A bound from hypervirial identities for a sextic potential in four dimensions

(a) A particle in four dimensions has H = −∇² + V with V = r⁶ − r⁴/4 + r²/2 (ħ²/2m = 1). E₀ is its lowest energy with angular momentum ℓ = 1. Bound E₀ from below using only the relations between the moments of an eigenstate.
(b) As in (a), with V = r⁶ − r⁴/4 + r².
(c) As in (a), with V = r⁶ − r⁴/4 + 9r².

Bounds are rounded outwards (lower ones down, upper ones up). Gaps and percentages come from the rounded numbers as printed.

(a) Writing ψ = rYf(r), with Y a spherical harmonic, makes f a radial function in 6 dimensions, with ∇²f = f″ + 5f′/r and weight r⁵.

In an eigenstate the commutator of H with rⁿ⁺¹ d/dr averages to zero. Eliminating f′² by the equation of motion leaves E⟨rⁿ⟩ = ⟨rⁿV + rⁿ⁺¹V′/(2n + 2)⟩ − (n(n − 4)(n + 4)/(4(n + 1)))⟨rⁿ⁻²⟩. A combination of these reads E⟨w⟩ = ⟨wU⟩, and if its weight w(r) is positive then E ≥ inf U.

Here
  n = 2: E⟨r²⟩ = ⟨2r⁸ − 5r⁶/12 + 2r⁴/3 + 2⟩
The weight w = r² gives wU = 2r⁸ − 5r⁶/12 + 2r⁴/3 + 2, and
  r²(U − 11/3) = 2r⁸ − 5r⁶/12 + 2r⁴/3 − 11r²/3 + 2 = (r² − 3/4)²(2r⁴ + 31r²/12 + 41/12) + r²/192 + 5/64 ≥ 0
so E₀ ≥ 11/3 > 3.666.

Add
  n = 4: E⟨r⁴⟩ = ⟨8r¹⁰/5 − 7r⁸/20 + 3r⁶/5⟩
  n = 6: E⟨r⁶⟩ = ⟨10r¹²/7 − 9r¹⁰/28 + 4r⁸/7 − 30r⁴/7⟩
The weight w = r⁶ − 10r⁴/3 + 3r² = r²(r² − 5/3)² + 2r²/9 gives wU = 10r¹²/7 − 475r¹⁰/84 + 325r⁸/42 − 13r⁶/4 − 16r⁴/7 + 6, and
  r²(3r⁴ − 10r² + 9)(U − 11/2) = 30r¹²/7 − 475r¹⁰/28 + 325r⁸/14 − 105r⁶/4 + 337r⁴/7 − 99r²/2 + 18 = (r² − 7/4)²[r²(r² − 2/3)²(30r²/7 + 15/4) + (265/42)(r² − 7/8)² + 25r²/64 + 31/1344] + 2(r² − 5/4)² + 3r²/1024 + 21/2048 ≥ 0
so E₀ ≥ 11/2 = 5.5.

Upper bound. The mean energy of any trial state is at least E₀. The state f = e^(−ar²/2) has ⟨rⁿ⁺²⟩/⟨rⁿ⟩ = (n + 6)/(2a), and kinetic energy 3a. So ⟨H⟩ = 3a + 60/a³ − 3/a² + 3/(2a), which has a minimum near a = 2.76, and a = 3 gives E₀ ≤ 9 + 20/9 − 1/3 + 1/2 = 205/18 < 11.389.

A more flexible state does better. Take f = (1 + 3r²)φ with φ = e^(−2r²), so that f′/φ = 2r − 12r³. Averaging over the normalized φ², ⟨rⁿ⁺²⟩/⟨rⁿ⟩ = (n + 6)/8, so ⟨r²⟩ = 3/4, ⟨r⁴⟩ = 3/4, ⟨r⁶⟩ = 15/16, ⟨r⁸⟩ = 45/32 and ⟨r¹⁰⟩ = 315/128. Then
  norm = ⟨9r⁴ + 6r² + 1⟩ = 27/4 + 9/2 + 1 = 49/4
  kinetic = ⟨144r⁶ − 48r⁴ + 4r²⟩ = 135 − 36 + 3 = 102
  potential = ⟨9r¹⁰ + 15r⁸/4 + 4r⁶ + 11r⁴/4 + r²/2⟩ = 2835/128 + 675/128 + 15/4 + 33/16 + 3/8 = 2151/64
and E₀ ≤ (102 + 2151/64)/(49/4) = 8679/784 < 11.071.

So 5.500 ≤ E₀ ≤ 11.071, a gap of 51% of the height above the bottom of the well. Numerically (uncertified) E₀ ≈ 10.9859. On the same scale the lower bounds 3.666 and 5.500 miss it by 67% and 50%, and the upper bounds 11.389 and 11.071 by 3.7% and 0.77%.

(b) Here
  n = 2: E⟨r²⟩ = ⟨2r⁸ − 5r⁶/12 + 4r⁴/3 + 2⟩
The weight w = r² gives wU = 2r⁸ − 5r⁶/12 + 4r⁴/3 + 2, and
  r²(U − 25/6) = 2r⁸ − 5r⁶/12 + 4r⁴/3 − 25r²/6 + 2 = r²(r² − 2/3)²(2r² + 9/4) + (31/9)(r² − 3/4)² + 1/16 ≥ 0
so E₀ ≥ 25/6 > 4.16.

Add
  n = 4: E⟨r⁴⟩ = ⟨8r¹⁰/5 − 7r⁸/20 + 6r⁶/5⟩
  n = 6: E⟨r⁶⟩ = ⟨10r¹²/7 − 9r¹⁰/28 + 8r⁸/7 − 30r⁴/7⟩
The weight w = r⁶ − 7r⁴/2 + 7r²/2 = r²(r² − 7/4)² + 7r²/16 gives wU = 10r¹²/7 − 829r¹⁰/140 + 2623r⁸/280 − 679r⁶/120 + 8r⁴/21 + 7, and
  r²(2r⁴ − 7r² + 7)(U − 92/15) = 20r¹²/7 − 829r¹⁰/70 + 2623r⁸/140 − 283r⁶/12 + 4588r⁴/105 − 644r²/15 + 14 = (r² − 3/4)²[r²(r² − 2)²(20r²/7 + 271/70) + (197/20)(r² − 3/2)² + 2299r²/672 + 38/21] + (1/2)(r² − 1)² + 617r²/53760 + 141/8960 ≥ 0
so E₀ ≥ 92/15 > 6.13.

Upper bound. The state f = e^(−ar²/2) has ⟨rⁿ⁺²⟩/⟨rⁿ⟩ = (n + 6)/(2a), and kinetic energy 3a. So ⟨H⟩ = 3a + 60/a³ − 3/a² + 3/a, which has a minimum near a = 2.81, and a = 3 gives E₀ ≤ 9 + 20/9 − 1/3 + 1 = 107/9 < 11.89.

A more flexible state does better. Take f = (1 + 2r²)φ with φ = e^(−2r²), so that f′/φ = −8r³. Averaging over the normalized φ², ⟨rⁿ⁺²⟩/⟨rⁿ⟩ = (n + 6)/8, so ⟨r²⟩ = 3/4, ⟨r⁴⟩ = 3/4, ⟨r⁶⟩ = 15/16, ⟨r⁸⟩ = 45/32 and ⟨r¹⁰⟩ = 315/128. Then
  norm = ⟨4r⁴ + 4r² + 1⟩ = 3 + 3 + 1 = 7
  kinetic = ⟨64r⁶⟩ = 60
  potential = ⟨4r¹⁰ + 3r⁸ + 4r⁶ + 15r⁴/4 + r²⟩ = 315/32 + 135/32 + 15/4 + 45/16 + 3/4 = 171/8
and E₀ ≤ (60 + 171/8)/7 = 93/8 < 11.63.

So 6.13 ≤ E₀ ≤ 11.63, a gap of 48% of the height above the bottom of the well. Numerically (uncertified) E₀ ≈ 11.553. On the same scale the lower bounds 4.16 and 6.13 miss it by 64% and 47%, and the upper bounds 11.89 and 11.63 by 2.9% and 0.67%.

(c) Here
  n = 2: E⟨r²⟩ = ⟨2r⁸ − 5r⁶/12 + 12r⁴ + 2⟩
The weight w = r² gives wU = 2r⁸ − 5r⁶/12 + 12r⁴ + 2, and
  r²(U − 59/6) = 2r⁸ − 5r⁶/12 + 12r⁴ − 59r²/6 + 2 = (r² − 2/5)²(2r⁴ + 25r²/24 + 25/2) + 17r⁶/120 + r⁴/75 ≥ 0
so E₀ ≥ 59/6 > 9.83.

Add
  n = 4: E⟨r⁴⟩ = ⟨8r¹⁰/5 − 7r⁸/20 + 54r⁶/5⟩
  n = 6: E⟨r⁶⟩ = ⟨10r¹²/7 − 9r¹⁰/28 + 72r⁸/7 − 30r⁴/7⟩
The weight w = r⁶ − 3r⁴ + 5r²/2 = r²(r² − 3/2)² + r²/4 gives wU = 10r¹²/7 − 717r¹⁰/140 + 2287r⁸/140 − 4013r⁶/120 + 180r⁴/7 + 5, and
  r²(2r⁴ − 6r² + 5)(U − 62/5) = 20r¹²/7 − 717r¹⁰/70 + 2287r⁸/70 − 5501r⁶/60 + 4404r⁴/35 − 62r² + 10 = (r² − 5/3)²[(r² − 2/5)²(20r⁴/7 + 47r²/30 + 11537/1200) + (113569/8400)(r² − 658/1685)²] + 10487r⁶/3780 + 337r⁴/1890 ≥ 0
so E₀ ≥ 62/5 = 12.4.

Upper bound. The state f = e^(−ar²/2) has ⟨rⁿ⁺²⟩/⟨rⁿ⟩ = (n + 6)/(2a), and kinetic energy 3a. So ⟨H⟩ = 3a + 60/a³ − 3/a² + 27/a, which has a minimum near a = 3.61, and a = 7/2 gives E₀ ≤ 21/2 + 480/343 − 12/49 + 54/7 = 13287/686 < 19.37.

So 12.40 ≤ E₀ ≤ 19.37, a gap of 36% of the height above the bottom of the well. Numerically (uncertified) E₀ ≈ 19.298. On the same scale the lower bounds 9.83 and 12.40 miss it by 49% and 36%, and the upper by 0.37%.